Bounds on the charge gap of borole in the Hubbard model

The molecule is C₄H₅B, with the SMILES B1C=CC=C1. Its five heavy atoms, numbered in that order, have one π orbital each, and the five bonds are 1–2–3–4–5 and 1–5. The Hamiltonian is H = −t Σ hᵢⱼ + Σ εᵢnᵢ + U Σ nᵢ↑nᵢ↓, where hᵢⱼ = Σσ (c†ᵢσ cⱼσ + h.c.) hops along a bond. Here t = 1 and U = 2, so energies are in units of t. The site energy εᵢ is 2 on boron 1, and 0 elsewhere.

E(N) is the lowest energy of this finite lattice model with N π electrons and any spin. We bound Δ = E(5) + E(3) − 2E(4), the model's ionization energy less its electron affinity.

Bounds are rounded outwards (lower ones down, upper ones up). Differences and percentages come from the printed numbers.

The Hückel levels are −1.7913, −0.6180, 0, 1.6180 and 2.7913, so four free electrons close a shell below a gap of 0.6180. Atom by atom, the frontier orbitals are (0, 0.60, 0.37, −0.37, −0.60) at −0.6180 and (0.45, 0.45, −0.45, −0.45, 0.45) at 0.

energy | N = 3 | N = 4 | N = 5 | second difference
free electrons | −4.2006 | −4.8186 | −4.8186 | 0.6180
least interaction energy | 0 | 0 | 0 | 0
best determinant found (upper bounds) | −3.332 | −3.091 | −2.162 | 0.688
numerical eigenvector (upper bounds) | −3.499 | −3.354 | −2.414 | 0.795

The numerical eigenvectors have spins 1/2, 0 and 1/2. To prove Δ > 0, lower bounds on E(3) and E(5) must add up to more than 2×(−3.354) = −6.708. For each N we minimize ⟨H⟩ over moments for which ⟨A†B⟩ is a positive semidefinite matrix and ⟨A†(Σnᵢ − N)⟩ = 0, averaging over the symmetry (2↔5, 3↔4), and verify the dual solution in interval arithmetic. For N = 3 and 5 every multiplet has a member with total Sᶻ = ½, so that is fixed too. Operators that lead to an impossible sector are set to annihilate the state. Rung 0 draws A and B from 1, cᵢσ, nᵢ, nᵢ↑nᵢ↓, cᵢ↑cᵢ↓ and the spins Sᵢ, and each later rung adds a family, all together with adjoints, spin-rotated images and i ↔ j.

rung | added | most moments | seconds | E(3) ≥ | E(4) ≥ | E(5) ≥ | Δ ≥ | Δ ≤
0 | – | 81 | 0.3 | −4.201 | −4.798 | −3.855 | −1.348 | 3.683
1 | nᵢ↓cᵢ↑ on the 5 atoms | 113 | 0.3 | −3.679 | −3.659 | −2.630 | 0.399 | 1.405
2 | Sᶻᵢcⱼ↑ + S⁻ᵢcⱼ↓ on the 5 bonds | 220 | 0.7 | −3.548 | −3.425 | −2.500 | 0.660 | 0.937
3 | Sᶻᵢcₖ↑ + S⁻ᵢcₖ↓ on the 5 pairs i, k two bonds apart | 377 | 1.7 | −3.517 | −3.387 | −2.452 | 0.739 | 0.861
4 | nᵢcⱼ↑ on the 5 bonds | 544 | 4.0 | −3.504 | −3.376 | −2.437 | 0.767 | 0.839
5 | c†c and cc on all 10 pairs (the D, Q and G conditions) | 646 | 6.1 | −3.500 | −3.363 | −2.424 | 0.784 | 0.813
6 | c†ⱼ↓cᵢ↑cᵢ↓ on the 5 bonds | 832 | 8.5 | −3.500 | −3.358 | −2.419 | 0.789 | 0.803
7 | the spin-½ parts of c†cc, one factor per atom, on the 5 connected triples | 1275 | 32 | −3.500 | −3.356 | −2.415 | 0.793 | 0.799

Rung 1 is the first to prove Δ > 0. By the last, four electrons are favoured over both 3 and 5 for every chemical potential between −3.354 + 3.500 = 0.146 and −2.415 + 3.354 = 0.939. From rung 2 on, the interaction provably widens the free gap of 0.6180. Rung 3 shows that the determinants' 0.688 is too low. The last brackets on the three energies are 0.001, 0.002 and 0.001 wide, which makes that on Δ 0.006 wide, or 0.75% of the trial states' |Δ|.

Rung 7 gives these bounds when it is told less about the sector.

rung 7 with | E(3) ≥ | E(4) ≥ | E(5) ≥ | Δ ≥ | Δ ≤
no condition on Sᶻ | −3.500 | −3.356 | −2.417 | 0.791 | 0.799
only ⟨Σnᵢ⟩ = N | −3.500 | −3.356 | −2.417 | 0.791 | 0.799

These are some of the last rung's uncertified moments, with the symmetry-averaged trial states' in brackets.

moment | N = 3 | N = 4 | N = 5
⟨n₁⟩ | 0.132 (0.132) | 0.154 (0.154) | 0.498 (0.498)
⟨n₂⟩ | 0.752 (0.752) | 1.000 (1.000) | 1.179 (1.179)
⟨n₃⟩ | 0.682 (0.682) | 0.922 (0.922) | 1.072 (1.072)
Σ⟨nᵢ↑nᵢ↓⟩ | 0.260 (0.260) | 0.524 (0.524) | 1.017 (1.018)